Testing a 2-RDM bound against second-order perturbation theory: 4 electrons in 6 orbitals of the molecule CN1B=C1 with its N–C4 bond stretched to 1.90 Å

The molecule C₂H₄BN (SMILES CN1B=C1, with its heavy atoms numbered from the left), with its N–C4 bond stretched from 1.27 to 1.90 Å. Bond lengths in Å: N–B 1.32; B–C4 1.40; C4–H8 1.08. We keep 4 electrons in 6 localized RHF/6-31G orbitals, and freeze the other 24. Filled in the mean field: 1 = σ(C4–H8), 2 = σ(N–B–C4). Empty: 3 = σ*(N–C4), 4 = π*(N–B), 5 = π*(B–C4), 6 = σ*(C4–H8).

H = Σ h_pq E_pq + ½ Σ (pq|rs)(E_pq E_rs − δ_qr E_ps), where E_pq = a_p†a_q + b_p†b_q, and a and b annihilate up and down electrons. Our bounds are for this finite model, defined by these rounded integrals, with h_pq = h_qp, (pq|rs) = (qp|rs) = (rs|pq) and all others zero. Repulsion integrals under 8 were replaced by their mean field. All energies are in millihartree.
h11 = −1963, h22 = −1549, h33 = −1362, h44 = −993, h55 = −1036, h66 = −1050, h12 = −55, h13 = 46, h14 = −10, h15 = −52, h16 = −97, h23 = 143, h24 = −73, h26 = −32, h34 = −16, h35 = −10, h36 = 31, h45 = 28, h46 = −6, h56 = 62
(11|11) = 684, (11|22) = 295, (11|33) = 467, (11|44) = 225, (11|55) = 302, (11|66) = 643, (22|22) = 464, (22|33) = 390, (22|44) = 429, (22|55) = 373, (22|66) = 288, (33|33) = 548, (33|44) = 311, (33|55) = 353, (33|66) = 459, (44|44) = 497, (44|55) = 395, (44|66) = 220, (55|55) = 449, (55|66) = 295, (66|66) = 654
(12|12) = 8, (13|13) = 39, (15|15) = 14, (16|16) = 158, (23|23) = 83, (24|24) = 113, (25|25) = 14, (34|34) = 33, (35|35) = 8, (36|36) = 28, (45|45) = 22, (56|56) = 8
(11|14) = 10, (11|15) = 52, (11|23) = −96, (11|24) = 8, (11|26) = 16, (11|56) = 8, (22|13) = −23, (22|16) = 49, (22|23) = 34, (22|24) = 57, (22|34) = 36, (22|36) = −16, (33|15) = 20, (33|16) = 111, (33|23) = −88, (33|24) = 27, (33|34) = 12, (33|56) = 13, (44|13) = −11, (44|15) = −11, (44|16) = 30, (44|23) = 77, (44|24) = 8, (44|26) = −9, (44|34) = 15, (44|36) = −9, (55|16) = 52, (55|23) = 12, (55|24) = −34, (55|34) = −10, (55|56) = 10, (66|14) = 10, (66|15) = 46, (66|16) = −16, (66|23) = −95, (66|24) = 8, (66|26) = 15
(12|13) = −15, (12|36) = −11, (13|24) = −10, (13|26) = −11, (13|36) = 30, (15|23) = −12, (16|23) = −33, (16|56) = 17, (23|24) = 23, (23|26) = −8, (23|34) = 18, (24|34) = 59, (25|45) = −12, (26|36) = −10

To see why a bound on the energy E of the lowest singlet is loose, we weaken the correlation. Let F = Σ ε_p n_p, where ε is the diagonal of the Fock matrix, and replace H by F + λ(H − F). Does the bound get the energy right to second order in λ, and which conditions make it do so? The variational 2-RDM (two-electron reduced density matrix) lower bound, or bootstrap, is a semidefinite program. Its unknowns are the one- and two-body moments (expectation values), and it minimizes ⟨H⟩ under conditions that the true state meets. The moments that it finds, the minimizer, need not be those of any state. They can be taken real, and averaged over spin rotations. We start with the sum rules ⟨N⟩ = 4, ⟨E_pq N⟩ = 4⟨E_pq⟩ and ⟨S²⟩ = 0, and with ⟨O†O⟩ ≥ 0 for every O that removes two electrons (the P condition), adds two (Q) or moves one (G). At each step we try further conditions, shortlist them by their results, and from that list keep the cheapest that gains at least three quarters as much as the best, as λ → 0 when we aim at weak coupling and otherwise at λ = 1. But if we aim at weak coupling and some get the second order right, we keep the cheapest of those.

For orbital 1, say, α1 = a1†a1, β1 = b1†b1, α1′ = 1 − α1, n1 = E11, m1 = 2 − n1, S1 is its spin, and z1, s1 and d1 project on zero, single and double occupation. A configuration lists the number of electrons in each orbital. The upper bound comes from a trial state, here the lowest singlet eigenvector, at −4751.230. Its main configurations, with their weights rounded down, are 220000 96.7%, 200200 1.4%, 020002 0.73%, 202000 0.50%, 201100 0.15%, 111001 0.12%. Numbers are computed in floating point unless they are called proved. Proved bounds are rounded outwards. Unproved energies and gains can be off by 1 in their last digit, as we round them so that they add up. Working uses the printed numbers, an expectation value given without working uses the unrounded moments, and a 0 may be a small number rounded.

The ε_p = h_pp + Σ_i [2(pp|ii) − (pi|pi)], summed over filled i, are −697, −503, 230, 202, 286 and 654. The mean-field determinant has ⟨H⟩ = −4712.
Second-order perturbation theory lowers the energy by λ² times the sum over excitations of a squared matrix element divided by the rise in F. That is 158²/2702 ≈ 9.24 for 11→66, 113²/1410 ≈ 9.06 for 22→44, 83²/1466 ≈ 4.70 for 22→33, 4(11² − (−11)·(−33) + 33²)/2084 ≈ 1.63 for 12→36, 39²/1854 ≈ 0.82 for 11→33, 2·23²/1438 ≈ 0.74 for 22→34, 4·12²/1716 ≈ 0.34 for 12→35, 4·10²/1632 ≈ 0.25 for 12→34 and 0.29 for the rest, which add up to 27.07.

At λ = 1, ½ and ¼, the lowest singlet's energy less the determinant's, divided by λ², is −39.230, −31.980 and −29.299. The gaps that P, Q and G leave, divided by λ², are 2.107, 1.262 and 1.116. Their limit as λ → 0 comes from another semidefinite program, for the first- and second-order changes in the moments, and is 1.041. It isn't zero, so P, Q and G get even the second-order energy wrong.

Step 1. We aim at weak coupling, and look at λ = ¼, with the lowest eigenvector there as the trial state. We show a few of the moments, rounded, in units of 10⁻⁶. We mostly pick ones that differ a lot from the trial state's, or that a test below depends on.
moment | meaning | trial state | minimizer
z2 | σ(N–B–C4) empty | 755 | 794
m1m2 | holes in σ(C4–H8) times holes in σ(N–B–C4) | 80 | 427
m2n6 | holes in σ(N–B–C4) times electrons in σ*(C4–H8) | 60 | 277
n3n4 | electrons in σ*(N–C4) times electrons in π*(N–B) | 52 | 171
S2·S6 | spin correlation of σ(N–B–C4) and σ*(C4–H8) | 12 | 24
E31² | a pair from σ(C4–H8) to σ*(N–C4) | −11217 | −14369
E64² | a pair from π*(N–B) to σ*(C4–H8) | −3 | −162
Against the trial state, the minimizer changes the terms of H that move no electrons by +0.072. Among the others, it saves most on moving a pair from σ(C4–H8) to σ*(N–C4) (−0.031), then a pair from σ(N–B–C4) to σ*(N–C4) (−0.030), then two electrons from σ(C4–H8) and σ(N–B–C4) to σ*(N–C4) and σ*(C4–H8) (−0.028).
With K = n3 + n4 + n5 + n6 electrons excited, ⟨K(K − 1)⟩/⟨K⟩ would be 1 for double excitations alone. It is 1.00 in the trial state and 1.33 in the minimizer, whose excitations come in larger bunches.

To leading order, a double excitation's probability is the square of its amplitude, the moment that moves two electrons from given filled to given empty spin orbitals. So the sum of those squares, divided by half the number of excited electrons, should be at most 1 to that order. It is 0.999 in the trial state and 1.055 in the minimizer, which gets more amplitude than it pays for in excited electrons.

To find the numbered tests, we scan thousands of simple inequalities at the minimizer, and pick a few that it breaks, favouring short ones with a large estimated gain.

Erdahl's T2 condition is ⟨O†O + OO†⟩ ≥ 0 for any sum O of products of a creator followed by two annihilators. The three-body terms cancel.
(1) This tests the amplitude for moving a pair from σ*(N–C4) to π*(N–B) with the T2 operators u = b3†a4a6, v = b4†a3a6 and w = b6†a3a4, writing (u,v) for ⟨u†v + vu†⟩.
(u,u) = ⟨β3′α4α6 + β3α4′α6′⟩ = ⟨½ n3 − ¼ n3n4 − ¼ n3n6 + ¼ n4n6 + ⅓ S3·S4 + ⅓ S3·S6 + ⅓ S4·S6⟩ = ½(659) − ¼(171) − ¼(226) + ¼(38) + ⅓(−23) + ⅓(−19) + ⅓(−16) ≈ 220
(v,v) = ⟨α3β4′α6 + α3′β4α6′⟩ = ⟨½ n4 − ¼ n3n4 + ¼ n3n6 − ¼ n4n6 + ⅓ S3·S4 + ⅓ S3·S6 + ⅓ S4·S6⟩ = ½(1036) − ¼(171) + ¼(226) − ¼(38) + ⅓(−23) + ⅓(−19) + ⅓(−16) ≈ 503
(w,w) = ⟨α3α4β6′ + α3′α4′β6⟩ = ⟨½ n6 + ¼ n3n4 − ¼ n3n6 − ¼ n4n6 + ⅓ S3·S4 + ⅓ S3·S6 + ⅓ S4·S6⟩ = ½(590) + ¼(171) − ¼(226) − ¼(38) + ⅓(−23) + ⅓(−19) + ⅓(−16) ≈ 252
(u,v) = ⟨−a4†b4†b3a3⟩ = ⟨−½ E43²⟩ = −½(677) = −338.5
(u,w) = ⟨a6†b6†b3a3⟩ = ⟨½ E63²⟩ = ½(145) = 72.5
(v,w) = ⟨−a6†b6†b4a4⟩ = ⟨−½ E64²⟩ = −½(−162) = 81
For O = 4u + 3v − 2w, (O,O) = 16(220) + 9(503) + 4(252) + 24(−338.5) − 16(72.5) − 12(81) = −1201, which is impossible. The trial state gives 520. Mixing in 1201/1721 ≈ 70% of the trial state would repair it, so alone it can close at most that much of the gap.

(2) The spin of σ*(C4–H8) can couple to σ(N–B–C4) only while that holds one electron, and S2·S6 is −¾ in a singlet and ¼ in a triplet. So S2·S6 ≤ ¼ s2.
⟨¼ s2 − S2·S6⟩ = ¼(39) − 24 = −14.25, which is impossible. The trial state gives 7.6. So alone it can close at most 14.25/21.85 ≈ 65% of the gap.

T1 is like T2, but for products of three annihilators. T2′ extends T2 by letting each of its two squares add its own single annihilators, on any of the same orbitals, to O. Braces limit O to some orbitals. Three sets in braces give the orbitals for each of O's three factors. Doublet or quartet limits O to that spin.
A condition's cost is its number of Lagrange multipliers: one for an equation or inequality, and r(r + 1)/2 for each spin block with r rows, which makes 2034 for P, Q and G.
Several candidates are chosen in advance, with each factor on all the filled or all the empty orbitals. They include two blocks of T2′ that we already expect, together, to get the second order right. To search for good orbitals for another condition, we estimate the gains of many choices at the λ that we look at, solve with up to three of the most promising, and list the best at that λ. Other candidates may just take the orbitals of a numbered test. In all we solve with 15 conditions, and list 12.
condition | cost | gap/λ² at 1 | at ½ | at ¼ | as λ → 0
(1) alone | 1 | 1.979 | 1.122 | 0.996 | 0.935
(2) alone | 1 | 2.107 | 1.251 | 1.100 | 1.027
quartet T1 | 210 | 2.107 | 1.262 | 1.116 | 1.041
T2′ on {3,4,5,6}†{1,2}{1,2} | 416 | 1.752 | 0.528 | 0.260 | 0.127
T1 on {2,3}{1,2,4,6}{1,3,4,6} | 573 | 1.084 | 0.522 | 0.454 | 0.435
T2 on {1,2}†{3,4,5,6}{3,4,5,6} | 606 | 2.107 | 1.262 | 1.116 | 1.041
T2′ on {3,4,6} | 606 | 1.915 | 1.056 | 0.913 | 0.845
T2 on {1,2}†{1,2}{3,4,5,6} | 664 | 1.939 | 0.868 | 0.678 | 0.600
T2′ on {2,3,4,6}†{1,2}{3,6} | 1039 | 1.372 | 0.586 | 0.467 | 0.435
T2′ on {1,2}†{3,4,5,6}{3,4,5,6} | 1068 | 1.862 | 0.577 | 0.264 | 0.075
T2′ on {1,2}†{3,4,5,6}{3,4,5,6} plus T2′ on {3,4,5,6}†{1,2}{1,2} | 1484 | 1.676 | 0.452 | 0.175 | 0.000
T2 on {3,4,5,6}†{1,2}{3,4,5,6} | 2608 | 1.223 | 0.333 | 0.182 | 0.123
The cheapest that gets the second order right, to these digits, is T2′ on {1,2}†{3,4,5,6}{3,4,5,6} plus T2′ on {3,4,5,6}†{1,2}{1,2}. We keep T2′ on {1,2}†{3,4,5,6}{3,4,5,6} plus T2′ on {3,4,5,6}†{1,2}{1,2}.

Step 2. We aim at full strength, and look at λ = 1. The unit is now 10⁻⁴.
moment | meaning | trial state | minimizer
m1m2 | holes in σ(C4–H8) times holes in σ(N–B–C4) | 30 | 211
m1n6 | holes in σ(C4–H8) times electrons in σ*(C4–H8) | 314 | 340
m2n6 | holes in σ(N–B–C4) times electrons in σ*(C4–H8) | 22 | 129
E32 | an electron from σ(N–B–C4) to σ*(N–C4) | −118 | −130
E31² | a pair from σ(C4–H8) to σ*(N–C4) | −548 | −734
Against the trial state, the minimizer changes the terms of H that move no electrons by +3.36. Among the others, it saves most on moving an electron from σ(N–B–C4) to σ*(N–C4) (−0.94), then a pair from σ(C4–H8) to σ*(N–C4) (−0.73), then a pair from σ(N–B–C4) to σ*(N–C4) (−0.66).
⟨K(K − 1)⟩/⟨K⟩ is 1.50, against 1.03 in the trial state.

(3) This tests the amplitude for moving an electron from σ(N–B–C4) to σ*(N–C4) with the T2 operators u = b2†a1a6, v = b3†a1a6 and w = b4†a3a6.
(u,u) = ⟨α1β2′α6 + α1′β2α6′⟩ = ⟨½ m1 − ¼ m1m2 − ¼ m1n6 + ¼ m2n6 + ⅓ S1·S2 + ⅓ S1·S6 + ⅓ S2·S6⟩ = −3, which is already impossible
(v,v) = ⟨α1β3′α6 + α1′β3α6′⟩ = ⟨½ n6 + ¼ m1n3 − ¼ m1n6 − ¼ n3n6 + ⅓ S1·S3 + ⅓ S1·S6 + ⅓ S3·S6⟩ = 18
(w,w) = ⟨α3β4′α6 + α3′β4α6′⟩ = ⟨½ n4 − ¼ n3n4 + ¼ n3n6 − ¼ n4n6 + ⅓ S3·S4 + ⅓ S3·S6 + ⅓ S4·S6⟩ = 147
(u,v) = ⟨b3†b2α1′ − b3†b2α6⟩ = ⟨⅓ E32m1 − ⅓ E32n6 − ⅙ E31E12 − ⅙ E62E36⟩ = −10
(u,w) = ⟨−a1†b4†b2a3⟩ = ⟨−⅙ E12E43 − ⅓ E42E13⟩ = 22
(v,w) = ⟨−a3†b3†b4a1⟩ = ⟨−½ E31E34⟩ = 5
For O = 9u + 3v − w, (O,O) = 81(−3) + 9(18) + 147 + 54(−10) − 18(22) − 6(5) = −900, which is impossible. The trial state gives 832.

(4) An odd number of electrons in σ(C4–H8), σ(N–B–C4) and σ*(C4–H8) leaves a net spin. With Y = m1 − m2 − n6 + 1 and T = S1 + S2 + S6, Y + 2Tz is odd, so its square is at least 1, and averaging over rotations gives 3Y² + 4T² ≥ 3.
⟨Y²⟩ = ⟨1 + 3 m1 − m2 − n6 + 2 z1 + 2 z2 + 2 d6 − 2 m1m2 − 2 m1n6 + 2 m2n6⟩ = 10000 + 3(217) − 494 − 174 + 2(94) + 2(228) + 2(78) − 2(211) − 2(340) + 2(129) = 9939
⟨T²⟩ = ⟨¾ s1 + ¾ s2 + ¾ s6 + 2 S1·S2 + 2 S1·S6 + 2 S2·S6⟩ = ¾(29) + ¾(37) + ¾(18) + 2(−18) + 2(−6) + 2(5) = 25
⟨3Y² + 4T² − 3⟩ = 3(9939) + 4(25) − 30000 = −83, which is impossible. The trial state gives 247.

We solve with 9 conditions, and list 5.
condition | cost | gap/λ² at 1 | at ½ | at ¼ | as λ → 0
(4) for every choice of orbitals | 60 | 1.657 | 0.450 | 0.175 | 0.000
T2 on {2,3,4}†{6}{1,3} | 99 | 1.470 | 0.419 | 0.167 | 0.000
T2′ on {1,2,6} | 606 | 1.542 | 0.419 | 0.164 | 0.000
T2 on {1,3,4,6}†{1,2,3,4}{1,2,3,4} | 2380 | 1.114 | 0.287 | 0.107 | 0.000
T2 on {3,4,5,6}†{1,2}{3,4,5,6} | 2608 | 1.178 | 0.260 | 0.089 | 0.000
We keep T2 on {1,3,4,6}†{1,2,3,4}{1,2,3,4}.

Step 3. We aim at full strength, and look at λ = 1.
moment | meaning | trial state | minimizer
m1m2 | holes in σ(C4–H8) times holes in σ(N–B–C4) | 30 | 127
m1n6 | holes in σ(C4–H8) times electrons in σ*(C4–H8) | 314 | 341
m2n6 | holes in σ(N–B–C4) times electrons in σ*(C4–H8) | 22 | 81
E31² | a pair from σ(C4–H8) to σ*(N–C4) | −548 | −664
E31E62 | electrons from σ(C4–H8) to σ*(N–C4) and from σ(N–B–C4) to σ*(C4–H8) | 29 | 148
Against the trial state, the minimizer changes the terms of H that move no electrons by +2.04. Among the others, it saves most on moving two electrons from σ(C4–H8) and σ(N–B–C4) to σ*(N–C4) and σ*(C4–H8) (−0.55), then an electron from σ(N–B–C4) to σ*(N–C4) (−0.46), then a pair from σ(C4–H8) to σ*(N–C4) (−0.45).
⟨K(K − 1)⟩/⟨K⟩ is 1.28, against 1.03 in the trial state.

(5) This tests the amplitude for moving a pair from σ(C4–H8) to σ*(N–C4) with the T1 operators u = a1b1a6, v = b1a2a3 and w = a3b3a6.
(u,u) = ⟨α1β1α6 + α1′β1′α6′⟩ = ⟨½ n6 + z1 − ½ m1n6⟩ = 7
(v,v) = ⟨β1α2α3 + β1′α2′α3′⟩ = ⟨½ n3 + ¼ m1m2 − ¼ m1n3 − ¼ m2n3 − ⅓ S1·S2 − ⅓ S1·S3 + ⅓ S2·S3⟩ = 19
(w,w) = ⟨α3β3α6 + α3′β3′α6′⟩ = ⟨1 − n3 − ½ n6 + d3 + ½ n3n6⟩ = 9830
(u,v) = ⟨−a1†a6†a3a2⟩ = ⟨−⅙ E12E63 + ⅙ E62E13⟩ = 0
(u,w) = ⟨a3†b3†b1a1⟩ = ⟨½ E31²⟩ = −332
(v,w) = ⟨a6†b3†b1a2⟩ = ⟨⅓ E31E62 + ⅙ E61E32⟩ = 155
For O = 20u − 5v + w, (O,O) = 400(7) + 25(19) + 9830 − 200(0) + 40(−332) − 10(155) = −1725, which is impossible. The trial state gives 2024. So alone it can close at most 1725/3749 ≈ 46% of the gap.

We can ask that a few orbitals have a positive reduced density matrix, with only the electron numbers and spins that the other orbitals can complete. Its higher moments are new unknowns, shared with any other condition on those orbitals.
We solve with 5 conditions, and list 4.
condition | cost | gap/λ² at 1 | at ½ | at ¼ | as λ → 0
(5) alone | 1 | 1.075 | 0.287 | 0.107 | 0.000
density matrix of {1,2,3,6} | 507 | 0.346 | 0.081 | 0.027 | 0.000
T1 on {1,2}{3,4,5,6}{3,4,5,6} | 606 | 1.080 | 0.283 | 0.107 | 0.000
all of T1 | 2695 | 0.435 | 0.130 | 0.053 | 0.000
We keep the density matrix of {1,2,3,6}.

Step 4. We aim at full strength, and look at λ = 1.
moment | meaning | trial state | minimizer
m1 | holes in σ(C4–H8) | 189 | 196
m1m2 | holes in σ(C4–H8) times holes in σ(N–B–C4) | 30 | 42
m1n5 | holes in σ(C4–H8) times electrons in π*(B–C4) | 7 | 16
E52² | a pair from σ(N–B–C4) to π*(B–C4) | −209 | −289
E31E62 | electrons from σ(C4–H8) to σ*(N–C4) and from σ(N–B–C4) to σ*(C4–H8) | 29 | 44
Against the trial state, the minimizer changes the terms of H that move no electrons by +0.79. Among the others, it saves most on moving two electrons from σ(C4–H8) and σ(N–B–C4) to σ*(N–C4) and σ*(C4–H8) (−0.11), then a pair from σ(N–B–C4) to π*(B–C4) (−0.11), then an electron from σ(C4–H8) to π*(B–C4) (−0.11).

We solve with 5 conditions, and list 4.
condition | cost | gap/λ² at 1 | at ½ | at ¼ | as λ → 0
T1 on {1,2}{1,2}{3,4,5,6} | 146 | 0.346 | 0.081 | 0.027 | 0.000
density matrix of {1,3,5,6} | 507 | 0.179 | 0.036 | 0.009 | 0.000
T2 on {3,4,5,6}†{1,2}{3,4,5,6} | 2608 | 0.325 | 0.069 | 0.022 | 0.000
all of T1 | 2695 | 0.211 | 0.057 | 0.016 | 0.000
We keep the density matrix of {1,3,5,6}.

At λ = 1 the gap is now 0.179, and the error in the second-order energy has gone from 1.041 to 0.000. Leaving out each addition in turn would lose 0.000, 0.058, 0.426 and 0.167 at λ = 1. For comparison, P, Q and G would leave 0.578 with all of T1 at a cost of 2695, or 0.012 with all of T2′ at a cost of 30201.

For the conditions that we kept, the Lagrange multipliers write H as a constant plus terms with nonnegative expectation values (a sum-of-squares certificate, too long to print). Rounding them and the trial state, checking in exact arithmetic and rounding the result outwards proves −4751.410 ≤ E ≤ −4751.229.
Evaluating the certificate in the trial state shows where the remaining gap is, rounded so as to add up: 0.028 in P, 0.002 in Q, 0.086 in G, 0.001 in T2′ on {1,2}†{3,4,5,6}{3,4,5,6} plus T2′ on {3,4,5,6}†{1,2}{1,2}, 0.029 in T2 on {1,3,4,6}†{1,2,3,4}{1,2,3,4}, 0.023 in the density matrix of {1,2,3,6} and 0.010 in the density matrix of {1,3,5,6}.